Relaxation rate of a birth–death process with mate-limited reproduction

A count n = 0, 1, 2, … rises by one at rate b(n) = 0.5(n + 1) + 0.5n²/(n + 5) (stimulated and spontaneous emission + mate-limited reproduction) and falls by one at rate d(n) = 0.02n(n − 1)(n − 2) + 2n/(n + 5) (three-body loss + Michaelis–Menten removal). Bound the generator's gap Δ, with no cut-off on n.

Bounds are rounded outwards (lower ones down, upper ones up), and the constant B in Hardy's inequality is rounded up. Percentages come from the printed bounds.

For any observable f, the differences f(n+1) − f(n) decay under a tridiagonal matrix whose row n is −d(n), a(n) = b(n) + d(n+1), −b(n+1). Constants drop out, so its lowest level is Δ. A positive trial vector with successive ratios v(n) gives Chen's Barta-type bound Δ ≥ inf κ(n), κ = a(n) − d(n)/v(n−1) − b(n+1)v(n).
With v = 1, κ = (3n⁴ + 30n³ + 7n² − 640n − 375)/[50(n + 5)(n + 6)], and runs −0.25, −13/28, −0.478, −0.328, −0.03, 89/220, …. Its least value is at n = 2, and gives no bound.

From π(n+1)/π(n) = b(n)/d(n+1), the equilibrium π runs 0.0090, 0.014, 0.026, 0.053, 0.099, 0.15, 0.19, 0.18, 0.13, 0.083, 0.041, 0.017, 0.0061, …, with median 6. Hardy's inequality gives Δ ≥ 1/(4B), where B is the largest product of a tail's probability and the resistance Σ1/(πb) between it and the median. From the unrounded π, the largest on each side are 0.00905 × 323 for n ≤ 0 and 0.285 × 1.98 for n ≥ 8. So Δ ≥ 1/(4 × 2.93) ≥ 0.0853.

To force κ ≥ x, take p(n) = b(n+1)v(n) from the pivots p(n) = a(n) − x − b(n)d(n)/p(n−1). Long values of b, d and a are shown to five digits, but used unrounded:
n | b | d | a | p at x = 0.276, rounded down | at 0.278, up
0 | 0.5 | 0 | 5/6 | 0.5573 | 0.5554
1 | 13/12 | 1/3 | 139/84 | 0.7307 | 0.7266
2 | 25/14 | 4/7 | 1859/700 | 0.9832 | 0.9734
3 | 2.5625 | 0.87 | 3.9314 | 1.387 | 1.364
4 | 61/18 | 308/225 | 503/90 | 1.968 | 1.91
5 | 4.25 | 2.2 | 1703/220 | 2.713 | 2.568
6 | 113/22 | 192/55 | 1733/165 | 3.617 | 3.243
7 | 145/24 | 161/30 | 13.992 | 4.752 | 3.717
8 | 181/26 | 2584/325 | 18.327 | 6.403 | 3.159
9 | 221/28 | 1989/175 | 9923/420 | 9.339 | −5.049
10 | 53/6 | 236/15 | 3601/120 | – | –
As p(9) ≥ b(10), continue with v = 1. Then κ(10 + j) − 0.276 ≥ (15j⁴ + 750j³ + 13466j² + 100361j + 253065)/[250(j + 15)(j + 16)] ≥ 0, so Δ ≥ 0.276. The pivot −5.049 shows that a finite block has a level at or below 0.278, so Δ ≤ 0.278.

The same two tests, with x optimized:
pivots kept | tail v | Δ ≥ | Δ ≤ | width over the best upper bound | seconds
2 | 1 | none | 0.517 | – | 0.1
4 | 1 | none | 0.334 | – | 0.1
6 | 1 | 0.0683 | 0.293 | 81% | 0.1
9 | 1 | 0.2743 | 0.2787 | 1.6% | 0.1
11 | 1 | 0.27682 | 0.27721 | 0.14% | 0.1
13 | 1 | 0.276972 | 0.276997 | 0.0090% | 0.2
15 | 1 | 0.276979 | 0.276981 | <0.001% | 0.1

So 0.276979 ≤ Δ ≤ 0.276981, a width of under 0.001% of the upper bound. Hardy reaches 31% of that bound. The test function n has ⟨b⟩/Var n ≈ 5.428/4.934, about 3.97 times that bound (uncertified).